Stark shift of 4-acetylpyridine at 1 kV/cm

Treat 4-acetylpyridine (SMILES CC(=O)c1ccncc1), with the dihedral O–C–C–C near 0°, as a rigid rotor with principal axes a, b and c, ignoring nuclear spin and any torsion or inversion (whose tunnelling can average away a component of a real dipole). Its calculated dipole (B3LYP/def2-SVPD) is 0.65 D along the a axis and 2.44 D along the b axis. With no angular momentum about the field, a state is a function of the field's direction n = (x, y, z) in the frame (a, b, c). In GHz, with its rounded rotational constants, a coupling of 0.5034 per D·kV/cm and L = −i n×∇ on the unit sphere,

H = 3.82 L_x² + 1.2 L_y² + 0.919 L_z² − 0.33x − 1.23y.

Bound its lowest eigenvalue E, and how well 1 kV/cm orients the dipole. All claims are about this model, not about experiment.

Bounds, including derived ones and any figure marked "at least", are rounded outwards (lower ones down, upper ones up), and the field term's minimum is rounded down. Gaps and percentages come from the printed bounds.

The field term alone gives E ≥ −1.27350. To use the kinetic energy, take Barta's bound E ≥ min Hψ/ψ with ψ = exp(k·n). The linear part of this local energy is (2.119k_x − 0.33)x + (4.739k_y − 1.23)y, when k_z = 0, and the rest is −3.82(n×k)_x² − 1.2(n×k)_y² − 0.919(n×k)_z². Cancelling the linear part, with k ≈ (0.156, 0.26, 0), proves E ≥ −0.287. The better choice k = (0.13, 0.23, 0) has

Hψ/ψ ≈ −0.0545x − 0.14y − 0.0486x² + 0.055xy − 0.0155y² − 0.2224z².

Add 0.223(x² + y² + z² − 1), which is zero, and complete the squares:

0.1744(x + 0.1576y − 0.1563)² + 0.2031(y − 0.3235)² + 0.000642z² − 0.2485.

Done in exact fractions, this gives E ≥ −0.249.

From above, k = (0.15, 0.254, 0) has |⟨n⟩| = coth 2|k| − 1/(2|k|) = 0.1922394, with |k| = 0.2949847, and energy (0.1922394/0.2949847)(1.0595·0.15² + 2.3695·0.254² − 0.33·0.15 − 1.23·0.254). Hence E ≤ −0.12070.

For a convergent ladder, keep the spherical harmonics up to J, and within the rest replace the field term by its minimum, about −1.27350. That lowers H and leaves only shell J + 1 coupled; higher shells lie above 0.919(J + 2)(J + 3) − 1.27350. At J = 0 the coupled levels solve E = −0.33²/[3(0.846 − E)] − 1.23²/[3(3.466 − E)], the rest of shell 1 lies at 3.747, and the bound is the least of all these.

J | lower | Ritz (upper) | gap/|E| | time
0 | −0.18 | 0 | 149% | 5 ms
1 | −0.1213 | −0.1199 | 1.2% | 6 ms
2 | −0.1210619 | −0.1210592 | 0.0022% | 5 ms
3 | −0.12106168 | −0.12106167 | 8.3×10⁻⁶% | 7 ms

So the exponentials miss E by 106% from below and 0.30% from above, and the ladder passes them at J = 0 and J = 2. Second-order perturbation theory, −(0.33²/2.119 + 1.23²/4.739)/3 = −0.12355, is too low by at least 0.0024. Harmonic libration about the field, with quanta 1.530 and 3.047, gives half their sum less 1.27350, or 1.015, too high by at least 1.1. Taken alone, the dipole along a gives [−0.017031, −0.017030] and the dipole along b gives [−0.10486, −0.10485]; their sum is too low by at least 0.00081.

E is concave in the field, and its slope against the relative field is −√(0.33² + 1.23²)⟨cos⟩, for the angle between dipole and field. At 0.99 and 1.01 kV/cm it is at least −0.118699 and −0.123447, against at most −0.121061 midway. So (−0.118699 + 0.121061)/0.01 ≤ √(0.33² + 1.23²)⟨cos⟩ ≤ (−0.121061 + 0.123447)/0.01, and for 4-acetylpyridine ⟨cos⟩ lies in [0.1854, 0.1874]. The last Ritz state has ⟨n⟩ = (0.098, 0.167, 0), uncertified, for a dipole along (0.259, 0.966, 0). The next eigenvalue of this H, 2.119 above E without a field, lies in [2.082111, 2.082112] by the last row's matrices, which is 2.20317 to 2.20318 above it.

Gaps and ratios use the printed bounds unless stated. Intermediate decimals and uncertified values are each rounded from full precision. The comparisons with E use the table's best bounds, which are tighter than the worked exponentials'.